Moment hierarchy for a compass-type model on a partly bond-decorated Shastry–Sutherland lattice, K = (−1, −1, −1)

Spins 1/2 with Pauli matrices σ = (X, Y, Z) sit on the infinite Shastry–Sutherland lattice with an extra site on each bond of one kind. Its 2D cell has six sites (A1 to A4, B1, B2), and A2(0,1) is A2 shifted by (0,1) cells. Each cell's twelve bonds form three symmetry classes:
class 1, K₁ = −1: x-bonds A1–A2, A1–A2(0,1); y-bonds A3–A4, A3–A4(0,1) (original bonds, making chains)
class 2, K₂ = −1: x-bonds A1–A3(−1,0), A2–A4; y-bonds A1–A3, A2–A4(−1,0) (original bonds, making chains)
class 3, K₃ = −1: x-bonds A1–B2, A2–B1; y-bonds A3–B1, A4–B2(1,−1) (making three-site paths)
H = Σ K σᵞᵢσᵞⱼ counts each bond once. Here γ is the bond's own axis. Bound the ground-state energy per site, e.

Bounds and proved ranges are rounded outwards (lower ends down, upper ends up). Gaps and percentages come from the printed numbers.

Let k₁, k₂, k₃ be the means of ⟨σᵞσᵞ⟩ over each class. Then e = −(2/3)k₁ − (2/3)k₂ − (2/3)k₃. A symmetry that permutes the bonds' axes permutes X, Y and Z with them, by a rotation that includes time reversal if the permutation is odd. Squares give a first bound. Products are symmetrized, so that anticommuting strings cancel, and a string outside H is bounded by ±1.
Call A1 site 0 and A2, A2(0,1), A3(−1,0), A3, B2 sites 1 to 5, with T₁ = X₀X₁+X₀X₂, T₂ = X₀X₃+Y₀Y₄ and T₃ = X₀X₅. For V = −3.2 + T₁ + T₂,
  0 ≤ V² = 10.24 − 6.4 T₁ − 6.4 T₂ + T₁² + 2T₁T₂ + T₂².
On average T₁ = 2k₁, T₂ = 2k₂, T₁² ≤ 4, T₁T₂ ≤ 2 and T₂² = 2, so −12.8 k₁ − 12.8 k₂ ≥ −20.24.
Call B1 site 0 and A2, A3 sites 1 to 2, with T₁ = X₀X₁+Y₀Y₂. For V = −1.4 + T₁,
  0 ≤ V² = 1.96 − 2.8 T₁ + T₁².
On average T₁ = 2k₃ and T₁² = 2, so −5.6 k₃ ≥ −3.96.
Multiplying by 5/96 and 5/42 and adding gives e ≥ −1.5256.

Any state bounds e from above. These repeat a unit along the given cell vectors, perhaps with commuting or disjoint gates on top, so that interval arithmetic can evaluate them on the infinite lattice.
optimized unit | repeated by | e ≤
six unentangled spins | (1,0) (0,1) | −1.2472
six spins with 12 commuting gates exp(−iθSᶻSᶻ), one a bond, in local axes | (1,0) (0,1) | −1.2594
one 12-site cluster | (2,0) (0,1) | −1.2571
one 12-site cluster joined by two 4-site and one 3-site gate | (1,0) (0,2) | −1.2607

The matrix ⟨P†Q⟩ over any list of operators is positive semidefinite in every state. A ground state averaged over symmetries keeps its energy, so entries can be equated under translations and 4 point operations, and many vanish or coincide by spin symmetries and time reversal. Optimizing over the remaining entries, or moments, is a semidefinite program, whose dual certificate is verified in interval arithmetic. Lists are centred on A1 and B1, with 1 included, and reach is the sum of an operator's sites' distances from the centre, in bonds. For example, with A1, A2, A3(−1,0), A3 as sites 0 to 3, the matrix's real part includes
P \ Q | X₀ | X₁ | X₂ | iZ₀Y₃
X₀ | 1 | k₁ | k₂ | k₂
X₁ | k₁ | 1 | ⟨X₁X₂⟩ | 0
X₂ | k₂ | ⟨X₁X₂⟩ | 1 | 0
iZ₀Y₃ | k₂ | 0 | 0 | 1

rung | operators added (how many at each centre) | moments | e ≥ | relative gap to −1.2607 | uncertified k₁, k₂, k₃ | seconds
1 | X, Y, Z to reach 1 (18+9); H's own bond strings to reach 1 (5+2) | 16 | −1.4143 | 12% | 0.71, 0.71, 0.71 | <0.1
2 | X, Y, Z to reach 2 (51+27); H's own bond strings to reach 3 (22+10) | 131 | −1.4143 | 12% | 0.71, 0.71, 0.71 | <0.1
3 | other Pauli strings on bonds to reach 1 (40+16) | 131 | −1.3279 | 5.3% | 0.82, 0.47, 0.70 | <0.1
4 | products of spins two steps apart to reach 2 (189+63) | 940 | −1.2940 | 2.6% | 0.81, 0.44, 0.69 | 0.5
5 | three-spin products to reach 2 (270+27) | 940 | −1.2832 | 1.8% | 0.82, 0.42, 0.69 | 0.6
6 | H's own bond strings to reach 5 (51+32); other Pauli strings on bonds to reach 3 (176+80); three-spin products to reach 4 (918+297) | 3795 | −1.2745 | 1.1% | 0.83, 0.40, 0.68 | 12
Three-spin products live on connected triples.

Starting from rung 5's −1.2832, each group of operators is either dropped or extended by one shell, and the extensions' gains were used to choose rung 6:
operators | e ≥ if dropped | next reach (how many) | moments | e ≥ if extended
X, Y, Z | −1.2832 | 3 (102+69) | 1461 | −1.2827
H's own bond strings | −1.2856 | 5 (51+32) | 1585 | −1.2811
other Pauli strings on bonds | −1.2834 | 3 (176+80) | 1504 | −1.2798
products of spins two steps apart | −1.2922 | not run | – | –
three-spin products | −1.2940 | 3 (729+243) | 1504 | −1.2760
Dropping three-spin products costs most, 0.0108 or 48% of that rung's gap. Of the extensions that were run, that of three-spin products gains most, 0.0072 or 32% of that rung's gap. Adding other Pauli strings on bonds gained 0.0864 at first, but only 0.0002 of that is lost by dropping them now.

Rung 6 raises the −1.5256 worked out above to −1.2745, with a separate certificate that isn't printed. So −1.2745 ≤ e ≤ −1.2607, which is 0.0135 to 0.0273 below the unentangled state's −1.2472. Diagonalizing 12 sites with periods (1,1) (1,−1) gives an uncertified −1.2684. Minimizing and maximizing a mean under rung 5 and e ≤ −1.2607 bounds it too.
symmetry-averaged mean | rung 6, uncertified | best trial state | proved range
k₁ | 0.832 | 0.869 | 0.682 to 0.930
k₂ | 0.398 | 0.342 | 0.264 to 0.539
k₃ | 0.682 | 0.679 | 0.627 to 0.707

At other values of K₂, rung 5 and a state with commuting gates, its repeating unit and angles chosen afresh for each row, give these bounds, beside the rung's uncertified means:
K₂ | e ≥ | e ≤ | relative gap | k₁ | k₂ | k₃
−1.75 | −1.5302 | −1.4620 | 4.7% | 0.68 | 0.55 | 0.66
−1.5 | −1.4415 | −1.3880 | 3.9% | 0.72 | 0.52 | 0.67
−1.25 | −1.3583 | −1.3199 | 2.9% | 0.76 | 0.48 | 0.68
−0.75 | −1.2202 | −1.2088 | 0.94% | 0.89 | 0.33 | 0.69
−0.5 | −1.1738 | −1.1703 | 0.30% | 0.95 | 0.22 | 0.70
0 | −1.1381 | −1.1380 | 0.0088% | 1.00 | 0.00 | 0.71